Temple's bound as a function of the coupling for a linear rotor in an axial field

(a) A linear rotor has H = L² + V with V = gP and P = cos θ + 4 cos³θ, in units of its rotational constant. E₀ is its lowest energy. Enclose E₀ by explicit functions of a small g ≥ 0.
(b) As in (a), with P = cos θ + cos³θ.

Bounds are rounded outwards (lower ones down, upper ones up). Percentage gaps come from the rounded numbers as printed.

(a) The ground state has no node, so work among functions of θ alone. Here ∇²ψ = ψ″ + ψ′ cot θ, with weight sin θ. Put c = cos θ ∈ [−1, 1].

At g = 0, φ = 1 has energy 0 and the next level is 2. As
  P + 5 = 4c³ + c + 5 = (c + 1)[4(c − 1/2)² + 4] ≥ 0
the next level stays at or above 2 − 5g. Averaging over the normalized measure, ⟨cⁿ⁺²⟩/⟨cⁿ⟩ = (n + 1)/(n + 3) and odd moments vanish, so ⟨c²⟩ = 1/3, ⟨c⁴⟩ = 1/5, ⟨c⁶⟩ = 1/7, ⟨c⁸⟩ = 1/9, ⟨c¹⁰⟩ = 1/11 and ⟨c¹²⟩ = 1/13. Then
  ⟨P⟩ = ⟨4c³ + c⟩ = 0
  ⟨P²⟩ = ⟨16c⁶ + 8c⁴ + c²⟩ = 16/7 + 8/5 + 1/3 = 443/105
so for g < 2/5, Temple's inequality puts E₀ between η = 0 and η − (443/105)g²/(2 − 5g).

The state ψ = (1 + gh)φ with h = −c³/3 − 3c/2 has ⟨h⟩ = 0 and cancels the first order, leaving (H − η)ψ = g²Rφ with R = Ph = −4c⁶/3 − 19c⁴/3 − 3c²/2. Here
  ⟨h²⟩ = ⟨c⁶/9 + c⁴ + 9c²/4⟩ = 1/63 + 1/5 + 3/4 = 1217/1260
  ⟨R⟩ = ⟨−4c⁶/3 − 19c⁴/3 − 3c²/2⟩ = −4/21 − 19/15 − 1/2 = −137/70
  ⟨hR⟩ = ⟨4c⁹/9 + 37c⁷/9 + 10c⁵ + 9c³/4⟩ = 0
  ⟨R²⟩ = ⟨16c¹²/9 + 152c¹⁰/9 + 397c⁸/9 + 19c⁶ + 9c⁴/4⟩ = 16/117 + 152/99 + 397/81 + 19/7 + 9/20 = 15790729/1621620
So the squared norm is N = 1 + 1217g²/1260, and the form of H − η is q = −137g²/70. With Δ = 2 − 5g, Temple's inequality reads (Δq − g⁴⟨R²⟩)/(ΔN − q) ≤ E₀ − η ≤ q/N while ΔN > q, that is
  (−137g²/35 + 137g³/14 − 15790729g⁴/1621620)/(2 − 5g + 35g²/9 − 1217g³/252) ≤ E₀ − η ≤ (−137g²/70)/(1 + 1217g²/1260)
Both sides start with the second-order term −137g²/70.

At three couplings, the last bounds on E₀ and their gap as a share of the second-order term are
g | lower | upper | numerical (uncertified) | size of that term | gap
1/26 | −0.0028982 | −0.0028910 | −0.0028931 | 0.00290 | 0.25%
1/10 | −0.01978 | −0.01938 | −0.01948 | 0.0196 | 2.0%
1/5 | −0.0841 | −0.0753 | −0.0768 | 0.0783 | 11%

(b) At g = 0, φ = 1 has energy 0 and the next level is 2. As
  P + 2 = c³ + c + 2 = (c + 1)[(c − 1/2)² + 7/4] ≥ 0
the next level stays at or above 2 − 2g. Averaging over the normalized measure, ⟨cⁿ⁺²⟩/⟨cⁿ⟩ = (n + 1)/(n + 3) and odd moments vanish, so ⟨c²⟩ = 1/3, ⟨c⁴⟩ = 1/5, ⟨c⁶⟩ = 1/7, ⟨c⁸⟩ = 1/9, ⟨c¹⁰⟩ = 1/11 and ⟨c¹²⟩ = 1/13. Then
  ⟨P⟩ = ⟨c³ + c⟩ = 0
  ⟨P²⟩ = ⟨c⁶ + 2c⁴ + c²⟩ = 1/7 + 2/5 + 1/3 = 92/105
so for g < 1, Temple's inequality puts E₀ between η = 0 and η − (92/105)g²/(2 − 2g).

The state ψ = (1 + gh)φ with h = −c³/12 − 3c/4 has ⟨h⟩ = 0 and cancels the first order, leaving (H − η)ψ = g²Rφ with R = Ph = −c⁶/12 − 5c⁴/6 − 3c²/4. Here
  ⟨h²⟩ = ⟨c⁶/144 + c⁴/8 + 9c²/16⟩ = 1/1008 + 1/40 + 3/16 = 269/1260
  ⟨R⟩ = ⟨−c⁶/12 − 5c⁴/6 − 3c²/4⟩ = −1/84 − 1/6 − 1/4 = −3/7
  ⟨hR⟩ = ⟨c⁹/144 + 19c⁷/144 + 11c⁵/16 + 9c³/16⟩ = 0
  ⟨R²⟩ = ⟨c¹²/144 + 5c¹⁰/36 + 59c⁸/72 + 5c⁶/4 + 9c⁴/16⟩ = 1/1872 + 5/396 + 59/648 + 5/28 + 9/80 = 160249/405405
So the squared norm is N = 1 + 269g²/1260, and the form of H − η is q = −3g²/7. With Δ = 2 − 2g, Temple's inequality reads (Δq − g⁴⟨R²⟩)/(ΔN − q) ≤ E₀ − η ≤ q/N while ΔN > q, that is
  (−6g²/7 + 6g³/7 − 160249g⁴/405405)/(2 − 2g + 77g²/90 − 269g³/630) ≤ E₀ − η ≤ (−3g²/7)/(1 + 269g²/1260)
Both sides start with the second-order term −3g²/7.

At three couplings, the last bounds on E₀ and their gap as a share of the second-order term are
g | lower | upper | numerical (uncertified) | size of that term | gap
1/10 | −0.0042884 | −0.0042765 | −0.0042800 | 0.00429 | 0.28%
1/4 | −0.02698 | −0.02643 | −0.02657 | 0.0268 | 2.1%
1/2 | −0.1137 | −0.1017 | −0.1038 | 0.107 | 11%